Quantum free energy of a tilted double well at T = 2

With ħ and Boltzmann's constant 1, H = p²/2 + V on the whole line, and V = x⁴ − 3x² + (1/2)x. Bound F = −T ln Z, where Z = tr e^(−H/T).

Bounds are rounded outwards (lower ones down, upper ones up), and the gaps between them come from the printed numbers, unless stated otherwise.

Take a Gaussian state centred at −1/7 with variances 5/7 in x and 2 in p. By Wick, ⟨x⁴⟩ = 3886/2401 and ⟨x²⟩ = 36/49, so ⟨H⟩ = 1 + 3886/2401 − 108/49 − 1/14 = 1647/4802. The variances' product is (n + ½)² = 10/7, and that Bose occupation n gives the entropy S = (n + 1)ln(n + 1) − n ln n ≈ 1.1475. Any state has ⟨H⟩ − TS ≥ F (Gibbs–Bogoliubov), so F ≤ −1.9520.

Oscillator states |n⟩ of frequency 11/7 about −1/7 have ⟨H⟩ ≈ 0.60744n² − 0.43802n − 0.35124, whose lowest values are −0.351, −0.182, 1.202, 3.802, 7.616. By Peierls's inequality their Boltzmann factors sum to at most Z, so all those with n ≤ 39 together give F ≤ −2.2030.

From below, V = (3/5)x² + (1/2)x − 81/25 + P with P = (x² − 9/5)² ≥ 0. Dropping P lowers every level, and leaves a harmonic well with floor −4013/1200 at −5/12 and ω² = 6/5. The floor plus T ln(2 sinh(ω/2T)), about −3.34417 − 1.17904, gives F ≥ −4.5233.

Golden–Thompson, tr e^(A+B) ≤ tr e^A e^B, puts F above its classical value: Z ≤ √(T/2π) ∫e^(−V/T). The first factor is 0.5641896, and interval arithmetic puts the integral at most 7.3576, so F ≥ −2.8468. Keeping ω²(x + 1/3)²/2 with the kinetic energy, for ω = 4/3, Mehler's kernel gives Z ≤ √(ω/(2π sinh(ω/T))) ∫exp((κ(x + 1/3)² − V)/T) with κ = ω²/2 − Tω tanh(ω/2T) ≈ 0.03152. The first factor is 0.54397, and with κ unrounded the integral is at most 7.4965, so F ≥ −2.8112.

Jensen's inequality for paths about their centroid (Feynman–Hibbs) smears V with variance 1/(12T) = 1/24 into x⁴ − (11/4)x² + (1/2)x − 23/192. The same formula then bounds Z from below, with an integral of at least 6.7065, so F ≤ −2.6614. Binding paths to their centroid with frequency ω = 3 (Feynman–Kleinert) cuts the variance to v = (T/ω²)(u coth u − 1) ≈ 0.040183, where u = ω/2T, and adds T ln(sinh u/u) − ω²v/2 ≈ 0.00328. The potential is then about x⁴ − 2.759x² + 0.5x − 0.1124. Unrounded, it gives an integral of at least 6.716827, so F ≤ −2.6645.

Another split, picked for its gap in a larger basis, is V = 5x² + (1/2)x − 16 + P with P = (x² − 4)². Now keep P, and let Π project on the harmonic well's lowest states. The levels of ΠHΠ bound F from above. Replacing P by the smaller PΠ(ΠPΠ)⁻¹ΠP (Bazley–Fox) bounds it from below, and changes only finitely many harmonic levels, so the rest sum exactly. Gaps are relative to the estimated mean energy above V's minimum, Δ ≈ 2.69.
states | F ≥ | F ≤ | gap/Δ | time
2 | −8.769 | −0.630 | 303% | <0.01 s
4 | −4.120 | −1.955 | 80% | <0.01 s
6 | −2.774 | −2.536 | 8.8% | <0.01 s
8 | −2.674 | −2.658 | 0.59% | <0.01 s
12 | −2.66902 | −2.66846 | 0.021% | <0.01 s
16 | −2.668912 | −2.668895 | 0.00063% | <0.01 s
24 | −2.6689089 | −2.6689088 | 3.7×10⁻⁶% | <0.01 s
With 8 states the first levels lie in [−1.255, −1.251], [−0.239, −0.236], [1.36, 1.38], [3.18, 3.20], [5.32, 5.68]. With the first split, 12 states would leave an unrounded gap of 2.0% of Δ. That split's harmonic bound beats the first row's lower bound.

These are the bounds on F over a range of temperatures, with each simple method's parameters chosen anew.
T | harmonic: F ≥ | classical: F ≥ | Mehler: F ≥ | 24 states | Gaussian: F ≤ | Peierls: F ≤ | Hibbs: F ≤ | Kleinert: F ≤
8 | −17.351 | −13.531 | −13.506 | [−13.469, −13.466] | −12.325 | −12.837 | −13.467 | −13.467
4 | −8.201 | −5.760 | −5.732 | [−5.660, −5.659] | −4.809 | −5.152 | −5.657 | −5.658
2 | −4.524 | −2.847 | −2.812 | [−2.669, −2.668] | −1.952 | −2.203 | −2.661 | −2.664
1 | −3.127 | −1.968 | −1.926 | [−1.625, −1.624] | −1.230 | −1.227 | −1.584 | −1.606
1/2 | −2.666 | −1.951 | −1.882 | [−1.318, −1.317] | −1.181 | −1.182 | −1.148 | −1.271